Casimir bounds for a Heisenberg magnet in a field on an infinite decorated chain of three sites per cell

Site i has spin sᵢ and spin vector Sᵢ (ħ = 1). H is the sum of h over all shifts of the site numbers by multiples of 3. Enclose the ground-state energy per cell, e₀, for
  (a) h = −S₁·S₂ + S₁·S₃ + 2S₃·S₅ − S₃·S₆ − 5(S₁ᶻ + S₂ᶻ + S₃ᶻ), with all spins 3/2
  (b) h = S₁·S₂ + 3S₁·S₃ + 3S₃·S₅ + 3S₃·S₆ − 8(S₁ᶻ + S₂ᶻ + S₃ᶻ), with spin 3/2 on sites 1 and 2; 1/2 on site 3

Bounds are rounded outwards (lower ones down, upper ones up). Percentages come from the rounded numbers as printed.

(a) Giving each term its own lowest eigenvalue, e₀ ≥ −153/4. Larger blocks can do better, and the addition of angular momenta solves some of them. Translates of a term count as the same term.

Two groups of sites whose spins add up to p and q have, at total spin S, a scalar product of at least [S(S+1) − p(p+1) − q(q+1)]/2. When a block's field μ equals one of its allowed values of S, S(S+1)/2 − μS is least there. Allowing single bonds to take shares of the field, write h as the sum of the left sides in
  (5/3)(−S₁·S₂) ≥ −15/4
  −S₃·S₆ ≥ −9/4
  −S₁ᶻ ≥ −3/2
  (2/3)[S₁·S₂ − 3(S₁ + S₂)ᶻ] ≥ (2/3)[(12 − 2·(15/4))/2 − 9] = −9/2
  S₁·S₃ − 2(S₁ + S₃)ᶻ ≥ (6 − 2·(15/4))/2 − 4 = −19/4
  S₅·S₃ − (S₃ + S₅)ᶻ ≥ (2 − 2·(15/4))/2 − 1 = −15/4
  S₅·S₃ − 2(S₃ + S₅)ᶻ ≥ −19/4
The shared terms add up: −5/3 + 2/3 = −1 for S₁·S₂; −1 − (2/3)·3 − 1·2 = −5 for S₁ᶻ; −(2/3)·3 − 1 − 1·2 = −5 for S₂ᶻ; −1·2 − 1 − 1·2 = −5 for S₃ᶻ; 1 + 1 = 2 for S₃·S₅. So e₀ ≥ −101/4 = −25.25.

Allowing stars (a site with some of its neighbours), write h as the sum of the left sides in
  −S₁·S₂ ≥ −9/4
  −S₃·S₆ ≥ −9/4
  (3/2)(−S₁ᶻ) ≥ −9/4
  (1/2)[S₅·S₃ − (S₃ + S₅)ᶻ] ≥ (1/2)[(2 − 2·(15/4))/2 − 1] = −15/8
  (1/2)[S₅·S₃ − 2(S₃ + S₅)ᶻ] ≥ (1/2)[(6 − 2·(15/4))/2 − 4] = −19/8
  S₃·(S₁ + S₅) − (7/2)(S₁ + S₃ + S₅)ᶻ ≥ (63/4 − 15/4 − 12)/2 − 49/4 = −49/4
Here −3/2 − 1·(7/2) = −5 for S₁ᶻ; 1/2 + 1/2 + 1 = 2 for S₃·S₅; −1/2 − (1/2)·2 − 1·(7/2) = −5 for S₂ᶻ, S₃ᶻ. So e₀ ≥ −93/4 = −23.25. Allowing bipartite blocks (two groups with every bond between them) gains nothing.

For an upper bound, take coherent spins in a plane that contains the field, with sites 1 to 3 at 30°, 30°, 300° from the field in every cell. Each bond gives its coupling times sᵢsⱼ times a cosine, and each site its field term with sᵢ times a cosine. Leaving out any zeros, ⟨h⟩ = −9/4 − 9/4 − (15/2)·(√3/2) − (15/2)·(√3/2) − (15/2)·(1/2) = −33/4 − 15√3/2 ≤ −21.2403.

Hence −23.25 ≤ e₀ ≤ −21.2403, a gap of 9.5% of the trial energy's depth below the spectrum's mean (at 0).

(b) Term by term, e₀ ≥ −83/2.

If the spins of two groups of sites add up to p ≥ q, the scalar product of their spin vectors is at least −q(p + 1). Allowing single bonds to take shares of the field, write h as the sum of the left sides in
  (1/3)(−S₁·S₂) ≥ −3/4
  (4/3)[S₁·S₂ − 3(S₁ + S₂)ᶻ] ≥ (4/3)[(12 − 2·(15/4))/2 − 9] = −9
  S₁·S₃ ≥ −(1/2)·(5/2) = −5/4
  2[S₁·S₃ − 2(S₁ + S₃)ᶻ] ≥ 2[(6 − 15/4 − 3/4)/2 − 4] = −13/2
  S₅·S₃ ≥ −5/4
  2[S₅·S₃ − 2(S₃ + S₅)ᶻ] ≥ −13/2
  3S₆·S₃ ≥ −3·(1/2)·(3/2) = −9/4
Here −1/3 + 4/3 = 1 for S₁·S₂; −(4/3)·3 − 2·2 = −8 for S₁ᶻ, S₂ᶻ; 1 + 2 = 3 for S₁·S₃, S₃·S₅; −2·2 − 2·2 = −8 for S₃ᶻ. So e₀ ≥ −55/2 = −27.5.

Allowing stars, write h as the sum of the left sides in
  S₁·S₂ − 3(S₁ + S₂)ᶻ ≥ (12 − 2·(15/4))/2 − 9 = −27/4
  (3/2)[S₁·S₃ − 2(S₁ + S₃)ᶻ] ≥ (3/2)[(6 − 15/4 − 3/4)/2 − 4] = −39/8
  (3/2)[S₅·S₃ − 2(S₃ + S₅)ᶻ] ≥ −39/8
  (4/7)S₆·(S₃ + S₉) ≥ −(4/7)·(1/2)·2 = −4/7
  (4/7)[S₃·(S₁ + S₅) − (7/2)(S₁ + S₃ + S₅)ᶻ] ≥ (4/7)[(63/4 − 3/4 − 12)/2 − 49/4] = −43/7
  (13/14)S₆·(S₃ + S₄ + S₈ + S₉) ≥ −(13/14)·(1/2)·5 = −65/28
Here −1·3 − (3/2)·2 − (4/7)·(7/2) = −8 for S₁ᶻ, S₂ᶻ; 3/2 + 4/7 + 13/14 = 3 for S₁·S₃, S₃·S₅; −(3/2)·2 − (3/2)·2 − (4/7)·(7/2) = −8 for S₃ᶻ; (4/7)·2 + (13/14)·2 = 3 for S₃·S₆. So e₀ ≥ −715/28 ≥ −25.5358. Allowing bipartite blocks gains nothing.

For an upper bound, take the state, repeated every three sites, with
  S₁ + S₅ (spin 3) and S₃ coupled to spin 5/2 up, with scalar product −2 and ⟨S₁ᶻ⟩ = ⟨S₅ᶻ⟩ = 10/7, ⟨S₃ᶻ⟩ = −5/14
In a group of sites at its largest spin p, Sᵢ acts as sᵢ/p times the group's spin, and an inner bond gives sᵢsⱼ. The moments follow from a rule: if spins p and q are coupled to total spin S with Sᶻ = S, the first has the mean z component [S(S+1) + p(p+1) − q(q+1)]/(2S + 2). A bond between separate factors of the state gives ⟨Sᵢᶻ⟩⟨Sⱼᶻ⟩. This gives ⟨h⟩ = (10/7)·(10/7) + 3·(−1) + 3·(−1) + 3·(−5/14)·(−5/14) − 8·(5/2) = −4621/196 ≤ −23.5765.

Hence −25.5358 ≤ e₀ ≤ −23.5765, a gap of 8.3% of the trial energy's depth below the spectrum's mean (at 0).